2 + 6 unequal charges on the sphere S² with the Coulomb repulsion 1/r

8 classical particles lie on the unit sphere in ℝ³: 2 of kind A with charge q = 1 and 6 of kind B with charge q = 2. A pair at chord distance r has the energy qq′ times 1/r. Enclose the lowest total energy E₀.

Bounds are rounded outwards (lower ones down, upper ones up). Unless stated otherwise, gaps come from the printed bounds.

With t = x·y = 1 − r²/2, two unit charges have f(t) = 1/(2 − 2t)^(1/2). The zonal polynomials of S² are P₁ = t, P₂ = (3t² − 1)/2, P₃ = (5t³ − 3t)/2, P₄ = (35t⁴ − 30t² + 3)/8, … By the addition theorem, Σ_ij z_i z_j P_k(t_ij) ≥ 0 for any weights z.

First take z = q. Then any h = Σ c_k P_k ≤ f with c₁, c₂, … ≥ 0 gives E₀ ≥ [196c₀ − 26h(1)]/2, as Σq = 14 and Σq² = 26. That is the Delsarte–Yudin problem for M = 98/13 ≈ 7.538 equal particles. If their low multipoles vanished, a particle's partners would have Σ t^j = M⟨t^j⟩ − 1, with the uniform average ⟨t^j⟩, that is −1, 1.5128, −1, 0.5077, … The best h of degree m touches f at the nodes t of their Gauss or Radau rule, with weights w, and proves 13 Σ w f. The table uses the unrounded t and w.
m | t (w) | f(t) | lower bound
1 | −0.153 (6.54) | 0.6585 | 55.97
2 | −1 (1.47), 0.093 (5.07) | 0.5000, 0.7423 | 58.467
3 | −0.757 (2.38), 0.192 (4.16) | 0.5335, 0.7864 | 59.035

A single h touches f at the same t for all pairs, whatever their charges. Instead give pairs of the kinds a and b their own h_ab = c_ab + Σ G_k[a, b] P_k ≤ f. If the matrices G_k are positive semidefinite, each multipole term T_k = ½ Σ_ij q_i q_j G_k[a_i, a_j] P_k(t_ij) is nonnegative, and E is a constant plus Σ_pairs qq′(f − h_ab) + Σ T_k. A certificate of degree 3, checked in interval arithmetic, is
h_AA = 0.8234 + 0.537 P₁ + 0.294 P₂ + 0.127 P₃
h_AB = 0.8098 + 0.476 P₁ + 0.222 P₂ + 0.07 P₃
h_BB = 0.7903 + 0.422 P₁ + 0.168 P₂ + 0.039 P₃
The G_k pass an exact positivity test, with determinants 3.8×10⁻⁵, 0.00011, 5.3×10⁻⁵. The constant is qq′c_ab for each pair, less ½q² Σ_k G_k[a, a] for each particle:
E₀ ≥ 1 × 0.8234 + 24 × 0.8098 + 60 × 0.7903 − 1 × 0.958 − 12 × 0.629 = 59.1706.

Semidefinite programs give the best certificates. The middle columns are the dual optimum's nearest shell with at least 0.05 partners, as t (partners), and are uncertified.
degree | A around A | A around B | B around B | lower bound | seconds
1 | −0.012 (1) | −0.092 (2) | −0.179 (5) | 56.00 | 0.07
2 | 0.31 (1) | 0.188 (1.48) | 0.047 (3.95) | 58.539 | 0.1
3 | 0.518 (0.5) | 0.336 (1.17) | 0.12 (3.37) | 59.1806 | 0.1
4 | 0.518 (0.5) | 0.336 (1.17) | 0.12 (3.37) | 59.1806 | 0.2
7 | 0.524 (0.34) | 0.334 (1.21) | 0.128 (3.26) | 59.1915 | 0.3
14 | 0.524 (0.34) | 0.334 (1.21) | 0.128 (3.26) | 59.1915 | 0.6

The best of 800 numerical descents (point group C2v) has its nearest pairs in these ranges (up to four in a row).
pairs | t (partners) | energy of all such pairs
A around A | 0.45 (1) | 0.9522
A around B | 0.4 to 0.36 (1), −0.64 to −0.66 (1) | 17.3278
B around B | 0.25 to 0.19 (1), 0.11 (1.33), −0.06 (1.33), −0.64 (0.33) | 40.9773
So 59.1915 ≤ E₀ ≤ 59.2573. Relative to the correlation energy (the 25.74 saved over random positions), the gap is 0.86% with a single h of degree 3, and with matrices 13% at degree 1, 2.8% at 2, 0.30% at 3, 0.30% at 4, 0.26% at 7 and 0.26% at 14.

From unrounded values, the last gap comes from f − h on BB pairs (41%), T₂ (20%), f − h on AB pairs (12%), T₇ (11%) and other terms, each no larger (16% in all). In the degree-14 certificate, the top eigenvectors of G₁, G₂, …, times the charges, weight a B 1.77, 1.52, 1.06 times as much as an A, against the charge ratio 2.